Casimir bounds for Fe₇Cr₄ as an 11-site fragment of the square lattice

Sites 1…6, 11 are Fe³⁺ (s = 5/2); sites 7, 8, 9, 10 are Cr³⁺ (s = 3/2). H = Σ J Sᵢ·Sⱼ over 12 bonds (model values, cm⁻¹):
J = 20 on 1–3, 2–3, 2–5, 3–6, 4–5, 5–6
J = 12 on 4–8, 7–8, 7–10, 8–11, 9–10, 10–11
Bound E₀, the lowest of its 7.2×10⁷ energies, by splitting H into solvable pieces.

Bounds are rounded outwards (lower ones down, upper ones up). Gaps, the slack and its shares come from the printed numbers.

If H is a sum of pieces, E₀ is at least the sum of their lowest eigenvalues. S(A) sums the spins on the sites A, so S(A)² = Σ s(s+1) + 2Σ Sᵢ·Sⱼ. Two such spins of sizes a and b, coupled to c (written a ⊗ b → c), have S(A)·S(B) = [c(c+1) − a(a+1) − b(b+1)]/2. Images are under (2 6).

Minimizing each bond, E₀ ≥ −6×20×(5/2)×(5/2 + 1) − 3×12×(3/2)×(5/2 + 1) − 3×12×(3/2)×(3/2 + 1) = −1374. That would need S₃·S(1,2,6) = −3×8.75 = −26.25, below its minimum −21.25.

A star is a site with some of its neighbours. A linear program shares the couplings among stars:
  20 S₃·S(1,2,6) ≥ −20×(5/2)×(15/2 + 1) = −425
  20 S₅·S(2,4,6) ≥ −20×(5/2)×(15/2 + 1) = −425
  12 S₈·S(4,7,11) ≥ −12×(3/2)×(13/2 + 1) = −135
  12 S₁₀·S(7,9,11) ≥ −12×(3/2)×(11/2 + 1) = −117
So E₀ ≥ −425 − 425 − 135 − 117 = −1102. Bicliques such as S(2,6)·S(3,5) gain nothing.

Any state's mean energy bounds E₀ from above. A collinear state with 3, 5, 8, 10 down satisfies every bond and gives −6×125 − 3×45 − 3×27 = −966. In a coupled state Sᵢ acts as gᵢS(A) (projection theorem), with g = 1 at first. Joining A to B adds the energy K times the product S(A)·S(B), where K = Σ J gᵢgⱼ over the bonds between them:
  Align S(1,2,6) to 15/2: g = 1/3.
  Align S(7,9,11) to 11/2: g = 3/11 for s = 3/2 and 5/11 for s = 5/2.
  S(1,2,6) with S₃, 15/2 ⊗ 5/2 → 5: product (30 − 63.75 − 8.75)/2 = −21.25, K = 3×20×(1/3) = 20, energy −425; g scales by (63.75 − 21.25)/30 = 17/12 and −5/12.
  S(1,2,3,6) with S₄, 5 ⊗ 5/2 → 15/2: product (63.75 − 30 − 8.75)/2 = 12.5, K = 0, energy 0; g scales by (30 + 12.5)/63.75 = 2/3 and 1/3.
  S(1,2,3,4,6) with S₅, 15/2 ⊗ 5/2 → 5: product (30 − 63.75 − 8.75)/2 = −21.25, K = 2×20×(17/54) + 20×(1/3) = 520/27, energy −11050/27; g scales by (63.75 − 21.25)/30 = 17/12 and −5/12.
  S(7,9,11) with S₁₀, 11/2 ⊗ 3/2 → 4: product (20 − 35.75 − 3.75)/2 = −9.75, K = 2×12×(3/11) + 12×(5/11) = 12, energy −117; g scales by (35.75 − 9.75)/20 = 13/10 and −3/10.
  S(1…6) with S(7,9,10,11), 5 ⊗ 4 → 9: product (90 − 30 − 20)/2 = 20, K = 0, energy 0; g scales by (30 + 20)/90 = 5/9 and 4/9.
  S(1…7,9,10,11) with S₈, 9 ⊗ 3/2 → 15/2: product (63.75 − 90 − 3.75)/2 = −15, K = 12×(85/324) + 12×(26/165) + 12×(26/99) = 12163/1485, energy −12163/99.
So E₀ ≤ −425 − 11050/27 − 117 − 12163/99 < −1074.1, with S = 15/2.

method | certified E₀ | relative gap to −1089.91
12 bonds | ≥ −1374.0 | 26%
+ 21 stars | ≥ −1102.0 | 1.1%
+ 2 bicliques | ≥ −1102.0 | 1.1%
+ mixtures of S(A)², S(B)², S(A)·S(B) on pairs, ≤ 6 connected sites, stars or bicliques (0.5 s) | ≥ −1102.0 | 1.1%
SDP, ⟨O†O⟩ ≥ 0 for O linear in the spins (46 moments, <0.1 s) | ≥ −1391.3 | 28%
SDP, O quadratic (1172 moments, 1 s) | ≥ −1090.85 | 0.086%
collinear | ≤ −966.0 | 11%
coupled | ≤ −1074.1 | 1.5%
matrix-product state (63 multiplets kept, S = 15/2, 2 s) | ≤ −1089.91 | 0

Uncertified ⟨Sᵢ·Sⱼ⟩, averaged over images, in the matrix-product state (coupled state in brackets): −7.16 (−7.08) on 1–3, −6.96 (−7.08) on 2–3, −7.00 (−6.69) on 2–5, −7.01 (−7.08) on 4–5, −4.04 (−3.94) on 4–8, −2.60 (−2.36) on 7–8, −2.62 (−2.66) on 7–10, −4.34 (−3.94) on 8–11, −2.70 (−2.66) on 9–10, −4.37 (−4.43) on 10–11. The last split's slack, −1089.91 + 1102 = 12.09, divides among its pieces by how far their means in that state (from unrounded correlations) exceed their minima:
piece | mean | minimum | share with images
20 S₅·S(2,4,6) | −420.14 | −425 | 40%
12 S₈·S(4,7,11) | −131.74 | −135 | 27%
20 S₃·S(1,2,6) | −421.77 | −425 | 27%
12 S₁₀·S(7,9,11) | −116.27 | −117 | 6%